A particle in a floor plan of eleven rectangles

· · · A · ·
· · · B · ·
· · · C D E
F G H I · ·
· J K · · ·

The columns are 1, 2, 2, 1, 3 and 2 wide, and the rows, from the top, 2, 1, 1, 2 and 1 high. Bound the lowest eigenvalue λ of the continuum −∇² in the lettered region, with ψ = 0 on its walls. Where is the coarse lower bound's slack?

Bounds are rounded outwards (lower ones down, upper ones up). Gaps come from the printed bounds.

Enlarging the region lowers λ, so the enclosing 11×7 box gives λ ≥ π²(1/121 + 1/49) ≥ 0.2829. Rounding it into a disc of the same area 25 also lowers it (Faber–Krahn), so λ ≥ 2.4048²π/25 ≥ 0.7267. Along a wall-to-wall chord of length ℓ, the kinetic energy is at least π²/ℓ² per unit probability. Summed over the axis-parallel chords through a point, 1/ℓ² is 1/36 + 1/36 = 1/18 in C and I; 1/36 + 1/9 = 5/36 in G and H; 1/16 + 1/9 = 25/144 in J and K; 1/36 + 1/4 = 5/18 in F; 1/36 + 1 = 37/36 in A, B, D and E. So λ ≥ π²/18 ≥ 0.5483.

The inscribed 4×3 rectangle GHJK gives λ ≤ 25π²/144 ≤ 1.714. A better trial state mixes the normalized ground states of two rectangles, each extended by zero: u₁ on GHJK (4×3, level 1.714) and u₂ on FGHI (6×2, level 2.742). Where they overlap, (∫uᵢuⱼ, ∫∇uᵢ·∇uⱼ) is (0.758, 1.04) for u₁u₂. These are rounded to the safe side, and ψ = 5u₁ + u₂ has ∫ψ² ≥ 33.58 and ∫|∇ψ|² ≤ 55.992, so λ ≤ 1.668.

Hersch's method gives each shared edge its own number p, and adds p∫ψ² over that edge to the energy on one side and −p∫ψ² on the other, which changes nothing in total. Each rectangle then separates into intervals with these Robin coefficients at their ends (∞ at walls), and λ is at least the lowest rectangle's level. The table gives each interval's two coefficients and its ground state, with rounded constants and coordinates measured within the rectangle, and adds up the exact levels, each rounded down.

rectangle | x ends: ground state | y ends: ground state | level ≥
A | (∞, ∞): sin(πx) | (−2.89, ∞): sinh(2.89(2−y)) | 9.869 − 8.352 = 1.517
B | (∞, ∞): sin(πx) | (−2.89, 2.89): exp(−2.89y) | 9.869 − 8.353 = 1.516
C | (∞, 2.89): sin(2.44x) | (−2.12, 2.89): sinh(2.11(1−y) + 0.93) | 5.955 − 4.454 = 1.501
D | (−2.89, 2.89): exp(−2.89x) | (∞, ∞): sin(πy) | −8.353 + 9.869 = 1.516
E | (−2.89, ∞): sinh(2.89(2−x)) | (∞, ∞): sin(πy) | −8.352 + 9.869 = 1.517
F | (∞, −1.31): sinh(0.995x) | (∞, ∞): sin(πy/2) | −0.990 + 2.467 = 1.477
G | (1.31, −0.01): sin(0.571x + 0.41) | (0.68, ∞): sin(1.07(2−y)) | 0.326 + 1.142 = 1.468
H | (0.01, 1.07): sin(0.555(2−x) + 0.48) | (0.71, ∞): sin(1.08(2−y)) | 0.308 + 1.159 = 1.467
I | (−1.07, ∞): sinh(0.461(1−x)) | (∞, 2.12): sin(1.30y) | −0.213 + 1.680 = 1.467
J | (∞, −0.03): sin(0.766x) | (∞, −0.68): sin(0.949y) | 0.586 + 0.900 = 1.486
K | (0.03, ∞): sin(0.804(2−x)) | (∞, −0.71): sin(0.906y) | 0.646 + 0.821 = 1.467

Hence λ ≥ 1.467, set by H, I and K. Subdividing tightens this. Each row below uses the optimal p on its grid for the lower bound, and Rayleigh–Ritz with piecewise biquadratic functions for the upper one. Graded parts grow as 1:3:5:… from both ends.

parts per side | numbers p | functions | lower | upper | gap/upper | time
1 | 11 | 23 | 1.469 | 1.556 | 5.6% | 8 ms
2 equal | 66 | 133 | 1.495 | 1.538 | 2.8% | 20 ms
4 equal | 308 | 617 | 1.511 | 1.533 | 1.4% | 40 ms
8 equal | 1320 | 2641 | 1.5211 | 1.5304 | 0.61% | 0.1 s
8 graded | 1320 | 2641 | 1.5252 | 1.5296 | 0.29% | 0.2 s
16 graded | 5456 | 10913 | 1.5281 | 1.5294 | 0.085% | 0.6 s

The certificate's 1.467 closes 92% of the gap between Faber–Krahn's 0.7267 and the upper bound 1.5294.

With undivided rectangles, the best p makes all 11 levels equal, and their Lagrange multipliers act as probabilities. On the best trial state the 11 inequalities have a total slack of 1.5294 − 1.469 ≈ 0.060. The shares, uncertified, are:

rectangle | multiplier | trial probability | slack
H | 40.9% | 40.7% | 40.0%
G | 38.3% | 40.2% | 30.2%
K | 8.8% | 8.5% | 5.0%
J | 8.5% | 8.5% | 5.4%
I | 2.0% | 1.1% | 14.0%
F | 1.4% | 1.0% | 4.7%
C | 0.1% | <0.1% | 0.7%
the other four together | <0.1% | <0.1% | <0.1%